Ising dimerized zigzag chain, with J₁, J₂, J₃, J₄, J₅, J₆ and h

Each cell of an infinite dimerized zigzag chain has spins a and b, each ±1. A prime marks a spin of the previous cell, and a double prime one of the cell before that. The energy is the sum over cells of w = J₁ab + J₂ab′ + J₃(aa′ + bb′) + J₄ab″ + J₅(aa″ + bb″) + J₆(abb′ + aa′b′) − h(a + b). Bound the least energy per cell, E₀, over all sequences, for (J₁, J₂, J₃, J₄, J₅, J₆, h) = (8, 9, −5, 3, 6, 5, 6), (−4, −4, 5, −5, 3, 2, 12) and (−3, 1, 1, 5, 4, −3, 7).

Write a cell (a, b) as U = ++, X = +−, Y = −+ or D = −−. A sequence is a walk v → v′ on 16 states, the last two cells, and w(x) is the cost of appending x. For any function u, u(v′) − u(v) telescopes, so E₀ ≥ min [w + u(v′) − u(v)] over all steps. Any cycle's mean cost is an upper bound, and the best u reaches the minimum mean cycle.

For (8, 9, −5, 3, 6, 5, 6), no step is cheaper than appending U to DX, so E₀ ≥ 8 − 9 − 3 − 12 − 10 − 12 = −38. Let fₖ(v) = min [w + fₖ₋₁(v′)], with f₀ = 0, be the least cost of k steps from v.

v | w(U) | w(X) | w(Y) | w(D) | f₁ | f₂ | f₃ | f₄
UU | 20 | 4 | −30 | 6 | −30 | −60 | −78 | −104
UX | −8 | −24 | 18 | 14 | −24 | −50 | −86 | −116
UY | 20 | 4 | −30 | 6 | −30 | −48 | −74 | −100
UD | 12 | −4 | −2 | −6 | −6 | −42 | −78 | −108
XU | 2 | 10 | −36 | 24 | −36 | −66 | −84 | −110
XX | −26 | −18 | 12 | 32 | −26 | −62 | −92 | −110
XY | 2 | 10 | −36 | 24 | −36 | −54 | −80 | −106
XD | −6 | 2 | −8 | 12 | −8 | −36 | −72 | −102
YU | 8 | −8 | −18 | 18 | −18 | −48 | −66 | −94
YX | −20 | −36 | 30 | 26 | −36 | −62 | −98 | −128
YY | 8 | −8 | −18 | 18 | −18 | −44 | −70 | −106
YD | 0 | −16 | 10 | 6 | −16 | −54 | −90 | −120
DU | −10 | −2 | −24 | 36 | −24 | −54 | −72 | −98
DX | −38 | −30 | 24 | 44 | −38 | −74 | −104 | −122
DY | −10 | −2 | −24 | 36 | −24 | −42 | −68 | −100
DD | −18 | −10 | 4 | 24 | −18 | −48 | −84 | −114

Cutting the walk into free pieces of k steps gives E₀ ≥ min fₖ/k = −38, −37, −104/3, −32. Karp's algorithm finds the cycle (UYYXX), which gives E₀ ≤ −136/5, leaving gaps of 21%, 19%, 15%, 9.4%. Gaps are relative to the full range of the energy per cell, from the minimum to the maximum mean cycle, 256/5. Take u = min [fₖ + (136/5)k] over k = 0 to 4. Then no excess Δ = w + u(v′) − u(v) + 136/5 is negative:

v | u | Δ(U) | Δ(X) | Δ(Y) | Δ(D)
UU | −28/5 | 236/5 | 148/5 | 0 | 194/5
UX | −36/5 | 74/5 | 0 | 218/5 | 242/5
UY | −14/5 | 50 | 74/5 | 0 | 124/5
UD | 0 | 196/5 | 4/5 | 126/5 | 16
XU | −58/5 | 176/5 | 208/5 | 0 | 314/5
XX | −52/5 | 0 | 46/5 | 204/5 | 348/5
XY | −44/5 | 38 | 134/5 | 0 | 244/5
XD | 0 | 106/5 | 34/5 | 96/5 | 34
YU | 0 | 148/5 | 12 | 32/5 | 226/5
YX | −96/5 | 74/5 | 0 | 338/5 | 362/5
YY | 0 | 176/5 | 0 | 46/5 | 34
YD | −56/5 | 192/5 | 0 | 242/5 | 196/5
DU | 0 | 58/5 | 18 | 2/5 | 316/5
DX | −112/5 | 0 | 46/5 | 324/5 | 468/5
DY | 0 | 86/5 | 6 | 16/5 | 52
DD | −26/5 | 72/5 | 0 | 182/5 | 256/5

Δ vanishes along XX → XU → UY → YY → YX → XX, which repeats (UYYXX), so E₀ = (2J₃ + J₄ − 3J₁ − 3J₂ − 6J₅ − 6J₆ − 2h)/5 = −136/5. No other cycle ties. A cheapest fault, …(UYYXX) X (UYYXX)…, pays 46/5 on XX → XX. Now vary J₃ alone. As E₀ is concave, certificates at the crossings and limits (not shown) prove the whole table.

a ground state | E₀ | range
(X) | 2J₃ − 8 | J₃ ≤ −43/4
(UYYXX) | (2J₃ − 126)/5 | −43/4 ≤ J₃ ≤ 17/4
(UYX) | (−62 − 2J₃)/3 | 17/4 ≤ J₃ ≤ 23
(XY) | 10 − 2J₃ | J₃ ≥ 23

For (−4, −4, 5, −5, 3, 2, 12), no step is cheaper than appending U to YD, so E₀ ≥ −4 + 4 − 10 − 5 − 24 = −39.

v | w(U) | w(X) | w(Y) | w(D) | f₁ | f₂ | f₃ | f₄
UU | −17 | −5 | 9 | 13 | −17 | −34 | −51 | −70
UX | −27 | 13 | −1 | 15 | −27 | −40 | −65 | −88
UY | −31 | −19 | 23 | 27 | −31 | −54 | −71 | −90
UD | −33 | 7 | 5 | 21 | −33 | −52 | −69 | −88
XU | −13 | 11 | −7 | 9 | −13 | −38 | −61 | −78
XX | −23 | 29 | −17 | 11 | −23 | −44 | −67 | −84
XY | −27 | −3 | 7 | 23 | −27 | −50 | −67 | −84
XD | −29 | 23 | −11 | 17 | −29 | −48 | −67 | −84
YU | −23 | −11 | 15 | 19 | −23 | −40 | −57 | −76
YX | −33 | 7 | 5 | 21 | −33 | −46 | −71 | −94
YY | −37 | −25 | 29 | 33 | −37 | −60 | −77 | −96
YD | −39 | 1 | 11 | 27 | −39 | −58 | −75 | −94
DU | −19 | 5 | −1 | 15 | −19 | −36 | −55 | −72
DX | −29 | 23 | −11 | 17 | −29 | −42 | −67 | −90
DY | −33 | −9 | 13 | 29 | −33 | −56 | −73 | −90
DD | −35 | 17 | −5 | 23 | −35 | −54 | −71 | −90

So E₀ ≥ min fₖ/k = −39, −30, −77/3, −24. Karp's algorithm finds the cycle (UYX), which gives E₀ ≤ −59/3, leaving gaps of 40%, 21%, 12%, 8.9%. Gaps are relative to the full range, 146/3. Take u = min [fₖ + (59/3)k] over k = 0 to 4. Then no excess Δ = w + u(v′) − u(v) + 59/3 is negative:

v | u | Δ(U) | Δ(X) | Δ(Y) | Δ(D)
UU | 0 | 8/3 | 16/3 | 14 | 58/3
UX | −28/3 | 0 | 34 | 52/3 | 104/3
UY | −44/3 | 0 | 0 | 110/3 | 42
UD | −40/3 | 0 | 86/3 | 64/3 | 116/3
XU | −2 | 26/3 | 70/3 | 0 | 52/3
XX | −8 | 8/3 | 146/3 | 0 | 88/3
XY | −32/3 | 0 | 12 | 50/3 | 34
XD | −28/3 | 0 | 122/3 | 4/3 | 92/3
YU | −10/3 | 0 | 8/3 | 70/3 | 86/3
YX | −46/3 | 0 | 34 | 88/3 | 140/3
YY | −62/3 | 0 | 0 | 146/3 | 54
YD | −58/3 | 0 | 86/3 | 100/3 | 152/3
DU | 0 | 2/3 | 46/3 | 4 | 64/3
DX | −34/3 | 0 | 46 | 28/3 | 116/3
DY | −50/3 | 0 | 12 | 86/3 | 46
DD | −46/3 | 0 | 122/3 | 40/3 | 128/3

Δ vanishes along YX → XU → UY → YX, which repeats (UYX), so E₀ = (3J₄ − J₁ − J₂ − 2J₃ − 2J₅ − 6J₆ − 2h)/3 = −59/3. No other cycle ties. A cheapest fault, …(UYX) UYUXUYX (UYX)…, pays 8/3 on YU → UX. Now vary h ≥ 0 alone.

a ground state | E₀ | range
(UYX) | (−35 − 2h)/3 | 0 ≤ h ≤ 14
(U) | 7 − 2h | h ≥ 14

For (−3, 1, 1, 5, 4, −3, 7), no step is cheaper than appending U to DU, so E₀ ≥ −3 + 1 + 2 − 5 − 8 − 6 − 14 = −33.

v | w(U) | w(X) | w(Y) | w(D) | f₁ | f₂ | f₃ | f₄
UU | −7 | 9 | 3 | −5 | −7 | −14 | −45 | −64
UX | 1 | 9 | −9 | −1 | −9 | −30 | −59 | −66
UY | −3 | 13 | −1 | −9 | −9 | −24 | −57 | −66
UD | −7 | 1 | −1 | 7 | −7 | −40 | −59 | −66
XU | −25 | 7 | 5 | 13 | −25 | −32 | −39 | −70
XX | −17 | 7 | −7 | 17 | −17 | −42 | −49 | −56
XY | −21 | 11 | 1 | 9 | −21 | −36 | −43 | −58
XD | −25 | −1 | 1 | 25 | −25 | −58 | −65 | −72
YU | −15 | 1 | 11 | 3 | −15 | −22 | −37 | −60
YX | −7 | 1 | −1 | 7 | −7 | −32 | −51 | −58
YY | −11 | 5 | 7 | −1 | −11 | −26 | −49 | −58
YD | −15 | −7 | 7 | 15 | −15 | −48 | −57 | −64
DU | −33 | −1 | 13 | 21 | −33 | −40 | −47 | −78
DX | −25 | −1 | 1 | 25 | −25 | −50 | −57 | −64
DY | −29 | 3 | 9 | 17 | −29 | −44 | −51 | −66
DD | −33 | −9 | 9 | 33 | −33 | −66 | −73 | −80

So E₀ ≥ min fₖ/k = −33, −33, −73/3, −20. Karp's algorithm finds the cycle (UUDD), which gives E₀ ≤ −16, leaving gaps of 35%, 35%, 17%, 8.2%. Gaps are relative to the full range, 49. Take u = min [fₖ + 16k] over k = 0 to 4. Then no excess Δ = w + u(v′) − u(v) + 16 is negative:

v | u | Δ(U) | Δ(X) | Δ(Y) | Δ(D)
UU | 0 | 9 | 14 | 10 | 0
UX | −11 | 19 | 26 | 13 | 0
UY | −9 | 22 | 35 | 23 | 0
UD | −11 | 3 | 10 | 13 | 0
XU | −9 | 0 | 21 | 21 | 27
XX | −10 | 0 | 23 | 14 | 17
XY | −5 | 0 | 29 | 21 | 14
XD | −26 | 0 | 23 | 30 | 33
YU | 0 | 1 | 6 | 18 | 8
YX | −3 | 3 | 10 | 13 | 0
YY | −1 | 6 | 19 | 23 | 0
YD | −16 | 0 | 7 | 26 | 13
DU | −17 | 0 | 21 | 37 | 43
DX | −18 | 0 | 23 | 30 | 33
DY | −13 | 0 | 29 | 37 | 30
DD | −34 | 0 | 23 | 46 | 49

Δ vanishes along DD → DU → UU → UD → DD, which repeats (UUDD), so E₀ = J₁ − J₄ − 2J₅ = −16. No other cycle ties. A cheapest fault, …(UUDD) UUDUUDD (UUDD)…, pays 3 on UD → DU. Now vary J₃ alone.

a ground state | E₀ | range
(U) | 2J₃ − 9 | J₃ ≤ −7/2
(UUDD) | −16 | −7/2 ≤ J₃ ≤ 5/2
(UUD) | (−43 − 2J₃)/3 | 5/2 ≤ J₃ ≤ 16
(XY) | 7 − 2J₃ | J₃ ≥ 16